Electrons at fillings 1/4, 4/11 and 2/3 of a Landau level that is 75% n = 1 and 25% n = 0, above a metal gate

Spin-polarized electrons on the infinite plane are confined to a Landau level that is 75% n = 1 and 25% n = 0, with ν particles per flux quantum. Lengths are in magnetic lengths ℓ, and energies in e²/ℓ. A metal plane at distance 8 gives each charge an opposite image. The pair potential is v(r) = 1/r − 1/√(r² + 256), with transform v̂(k) = 2π(1 − exp(−16k))/k. The level's form factor is F = 1 − (3/8)x, with x = k². We bound ε, the least interaction energy per particle less the uniform mean field, in this projected model.

Bounds are rounded outwards: lower ones and their terms down, and upper ones (the trial states' energies) up. Gaps and percentages come from the printed numbers.

The guiding centres Rⱼ have a structure factor s = ⟨|Σⱼ exp(ik·Rⱼ)|²⟩/N ≥ 0, averaged over angles and without the mean density's peak. Write x = k² and [f] = ∫s f exp(−x/2) dx. A particle has on average aₘ = 2ν − 2(−1)ᵐ + [Lₘ] ≥ 0 partners of relative angular momentum m, with Laguerre's Lₘ(x). The statistics make aₘ = 0 for even m. Pairs of holes can't be negative in number either, so aₘ ≥ 8 − 4/ν for odd m. With U = (1 − (3/8)x)² v̂/(4π), ε = ε₀ + [U]/2, where ε₀ = −½∫U exp(−x/2) dx = −0.39009, rounded down. Since s ≥ 0, any W ≤ U has [W] ≤ [U]. A certificate is a W whose moment the constraints bound from below. Interval arithmetic proves each inequality for all x > 0.

Those are the pair constraints. For three-fermion operators O, ⟨O†O + OO†⟩ ≥ 0 gives matrix conditions on the same unknowns. T2 is for a pair with odd m and a hole with angular momentum j about it, up to some m + j. Its diagonal is aₘ/4 + [ψ] ≥ 1, where ψ = 2(i!/(i + l)!) xˡ Lᵢ⁽ˡ⁾(x)² exp(−x/2), i = min(m, j) and l = |m − j|. T1 is for three particles, up to some total angular momentum, and starts with 3a₁ + a₃ ≥ 16 − 16/(3ν).

ν = 1/4. Use T2 for m = 1 and j = 2, with ψ = x(2 − x)² exp(−x/2).
W = 0.163L₀ + 0.078725L₁ + 0.0605L₂ + 0.0054L₃ + 0.0249ψ = 0.307625 − 0.215925x + 0.0767x²/2 − 0.0054x³/6 + 0.0249ψ ≤ U

x | 0.5 | 1 | 2 | 4 | 7.2 | 11.2 | 15
U | 0.4668 | 0.1953 | 0.0221 | 0.0625 | 0.5385 | 1.530 | 2.762
W | 0.2310 | 0.1443 | 0.0220 | 0.0538 | 0.5376 | 1.523 | 2.695

So [W] = 0.30365 − 0.61525ν + 0.0725a₁ + 0.0054a₃ + 0.0249(a₁/4 + [ψ] − 1), and ε ≥ −0.39009 + 0.07491 = −0.31518.

ν = 4/11. Use T2 for m = 1 and j = 2, with ψ = x(2 − x)² exp(−x/2). The optimum with pair constraints alone violates it, with a₁/4 + [ψ] = 0.971.
W = 0.1399L₀ + 0.062225L₁ + 0.0571L₂ + 0.0051L₃ + 0.0177ψ = 0.264325 − 0.191725x + 0.0724x²/2 − 0.0051x³/6 + 0.0177ψ ≤ U

x | 0.5 | 1 | 2.6 | 4 | 6.7 | 10.1 | 15
U | 0.4668 | 0.1953 | 0.0002 | 0.0625 | 0.4419 | 1.222 | 2.762
W | 0.1929 | 0.1187 | 0.0001 | 0.0606 | 0.4410 | 1.220 | 2.690

So [W] ≥ 0.09161 + 0.0425a₁ + 0.0177(a₁/4 + [ψ] − 1) + 0.0051(3a₁ + a₃ − 4/3), and ε ≥ −0.39009 + 0.04580 = −0.34429.

ν = 2/3. Use T2 for m = 1 and j = 2, with ψ = x(2 − x)² exp(−x/2). The optimum with pair constraints alone violates it, with a₁/4 + [ψ] = 0.925.
W = 0.146L₀ + 0.066875L₁ + 0.057L₂ + 0.0047L₃ + 0.0215ψ = 0.274575 − 0.194975x + 0.0711x²/2 − 0.0047x³/6 + 0.0215ψ ≤ U

x | 0.5 | 1 | 2.4 | 4 | 5.8 | 12.6
U | 0.4668 | 0.1953 | 0.0032 | 0.0625 | 0.2866 | 1.955
W | 0.2047 | 0.1274 | 0.0031 | 0.0599 | 0.2859 | 1.951

So [W] = 0.05065 + 0.0477(a₁ − 2) + 0.0001(a₃ − 2) + 0.0215(a₁/4 + [ψ] − 1) + 0.0046(3a₁ + a₃ − 8), and ε ≥ −0.39009 + 0.02532 = −0.36477.

Upper bounds come from Hartree–Fock states. Uniform occupation gives νε₀, and each density wave adds its direct energy less its exchange.

State | ν = 1/4 | ν = 4/11 | ν = 2/3
uniform occupation | −0.0975 | −0.1418 | −0.2600
stripes | −0.2472 (period 4.8) | −0.2803 (period 4.5) | −0.3314 (period 4.5)
triangular Wigner crystal | −0.2834 | −0.3024 | −0.3445 (of holes)
triangular crystal of 2-particle bubbles | −0.2236 | −0.2797 | −0.3292 (of holes)
triangular crystal of 3-particle bubbles | −0.1569 | −0.2427 | −0.3069 (of holes)

Optimized lower bounds follow, first from the pair constraints up to a given m, and last with one group of them left out.

Constraints | ν = 1/4 | ν = 4/11 | ν = 2/3 | Time
s ≥ 0 alone | −0.3901 | −0.3901 | −0.3901 | –
m ≤ 1 | −0.3901 | −0.3901 | −0.3901 | 0.03 s
m ≤ 3 | −0.3165 | −0.3497 | −0.3663 | 0.04 s
m ≤ 5 | −0.3117 | −0.3473 | −0.3663 | 0.05 s
m ≤ 7 | −0.3117 | −0.3473 | −0.3663 | 0.08 s
m ≤ 11 | −0.3113 | −0.3454 | −0.3654 | 0.1 s
m ≤ 15 | −0.3109 | −0.3451 | −0.3650 | 0.2 s
m ≤ 19 | −0.3108 | −0.3450 | −0.3650 | 0.1 s
pairs and T1 to 15 | −0.3108 | −0.3434 | −0.3650 | 0.2 s
pairs and T2 to 4 | −0.3108 | −0.3446 | −0.3638 | 0.1 s
pairs and T2 to 10 | −0.3091 | −0.3340 | −0.3594 | 0.6 s
pairs and T1 to 15 and T2 to 16 | −0.3054 | −0.3329 | −0.3584 | 1.4 s
m ≤ 19 without the statistics' zeros | −0.3113 | −0.3490 | −0.3660 | –
m ≤ 19 without aₘ ≥ 0 | −0.3442 | −0.3512 | −0.3650 | –
m ≤ 19 without hole pairs | – | – | −0.3697 | –

With gaps relative to the best trial state's gain over uniform occupation:
At ν = 1/4, −0.3054 ≤ ε ≤ −0.2834 (12%); T1 and T2 close 20% of the gap that pairs leave.
At ν = 4/11, −0.3329 ≤ ε ≤ −0.3024 (19%); T1 and T2 close 28% of the gap that pairs leave.
At ν = 2/3, −0.3584 ≤ ε ≤ −0.3445 (16%); T1 and T2 close 32% of the gap that pairs leave.

The first amplitudes at the relaxations' optima are uncertified, and 0 means under 0.0005.

m | 1 | 3 | 5 | 7
pseudopotential Vₘ | 0.408 | 0.243 | 0.169 | 0.133
ν = 1/4: aₘ with pair constraints | 0 | 0 | 0.60 | 5.27
with T1 and T2 | 0 | 0 | 2.32 | 1.00
in the best trial state | 0.06 | 0.54 | 1.42 | 1.78
ν = 4/11: aₘ with pair constraints | 0 | 1.10 | 4.73 | 0.66
with T1 and T2 | 0 | 2.12 | 2.25 | 1.22
in the best trial state | 0.41 | 1.70 | 2.13 | 1.38
ν = 2/3: aₘ with pair constraints | 2.00 | 2.19 | 4.48 | 2.44
with T1 and T2 | 2.00 | 2.73 | 3.20 | 2.64
in the best trial state | 2.14 | 2.70 | 3.04 | 2.76